Anticommutation bounds for the Γ model on a ring of 6 with one edge capped

With Pauli matrices X, Y, Z on 7 sites, H is the sum of
YᵢZⱼ + ZᵢYⱼ on i–j = 1–7, 2–3, 5–6
XᵢZⱼ + ZᵢXⱼ on i–j = 1–2, 4–5
XᵢYⱼ + YᵢXⱼ on i–j = 1–6, 2–7, 3–4
Bound its lowest eigenvalue E₀.

Bounds, including those on the stars' eigenvalues, are rounded outwards (lower ones down, upper ones up). Percentages come from the printed bounds.

The 16 terms alone give E₀ ≥ −16×1 = −16. If strings P anticommute in pairs, (Σ cP)² = Σ c². Split H into such groups, and add up their minima:
  Y₁Z₇ + Z₁X₂ + X₁Y₆ ≥ −√3
  Z₁Y₇ + X₁Z₂ + Y₂X₇ ≥ −√3
  Y₂Z₃ + X₂Y₇ ≥ −√2
  Z₂Y₃ + X₃Y₄ ≥ −√2
  Y₅Z₆ + X₄Z₅ ≥ −√2
  Z₅Y₆ + Y₁X₆ ≥ −√2
  Z₄X₅ + Y₃X₄ ≥ −√2
So E₀ ≥ −2×√3 − 5×√2 ≥ −10.536.

Halving some terms between two groups does better:
  Y₁Z₇ + 0.5X₁Z₂ + X₂Y₇ ≥ −1.5
  Z₁Y₇ + 0.5X₁Z₂ + Y₁X₆ ≥ −1.5
  Y₂Z₃ + Y₃X₄ ≥ −√2
  Z₂Y₃ + Z₁X₂ + Y₂X₇ ≥ −√3
  Y₅Z₆ + X₁Y₆ ≥ −√2
  Z₅Y₆ + Z₄X₅ ≥ −√2
  X₄Z₅ + X₃Y₄ ≥ −√2
So E₀ ≥ −2×1.5 − 4×√2 − √3 ≥ −10.389.

Or split H into stars, each with half of each of one site's bonds. Their lowest eigenvalues are at least −1.708 for {1,2} and −1.367 for {3…7}, so E₀ ≥ −10.251.

From above, take a stabilizer state with Z₂Y₃ = Z₅Y₆ = X₁Z₂ = X₄Z₅ = X₁Y₆ = −1. Then Y₃X₄ = Z₂Y₃·Z₅Y₆·X₁Z₂·X₄Z₅·X₁Y₆ = −1. The other 10 terms average 0, as each anticommutes with one of these (Y₁Z₇ with X₁Z₂, Z₁Y₇ with X₁Z₂, Y₂Z₃ with X₁Z₂, Y₅Z₆ with X₄Z₅, Z₁X₂ with Z₂Y₃, Z₄X₅ with Z₅Y₆, Y₁X₆ with Z₅Y₆, X₂Y₇ with Z₂Y₃, …). So E₀ ≤ −6×1 = −6.

Diagonalization certifies −8.50755 ≤ E₀ ≤ −8.50754. Relative to that upper bound, the groups are 22% off, the stars 20% and the stabilizer state 29%. A moment bound minimizes ⟨H⟩ requiring only ⟨O†O⟩ ≥ 0, for O in the span of 1 and:
  the 21 single Paulis (105 moments after symmetry): E₀ ≥ −14.501, 70% off
  the 16 terms, knowing only which anticommute (Lovász): E₀ ≥ −10.166, 19% off
  the terms, with their true products (100 moments): E₀ ≥ −9.654, 13% off
  + all strings on a site or bond (802 moments, 0.3 s): E₀ ≥ −8.848, 4.0% off
  + products of touching terms (1135 moments, 0.7 s): E₀ ≥ −8.679, 2.0% off
  + products of any two terms (1892 moments, 4 s): E₀ ≥ −8.547, 0.46% off

Uncertified means of each type of term:
term | Lovász | last relaxation | a ground state
YZ | −0.635 | −0.504 | −0.493
ZY | −0.699 | −0.612 | −0.624
XZ | −0.508 | −0.639 | −0.641
ZX | −0.571 | −0.287 | −0.262
XY | −0.683 | −0.508 | −0.512
YX | −0.651 | −0.608 | −0.605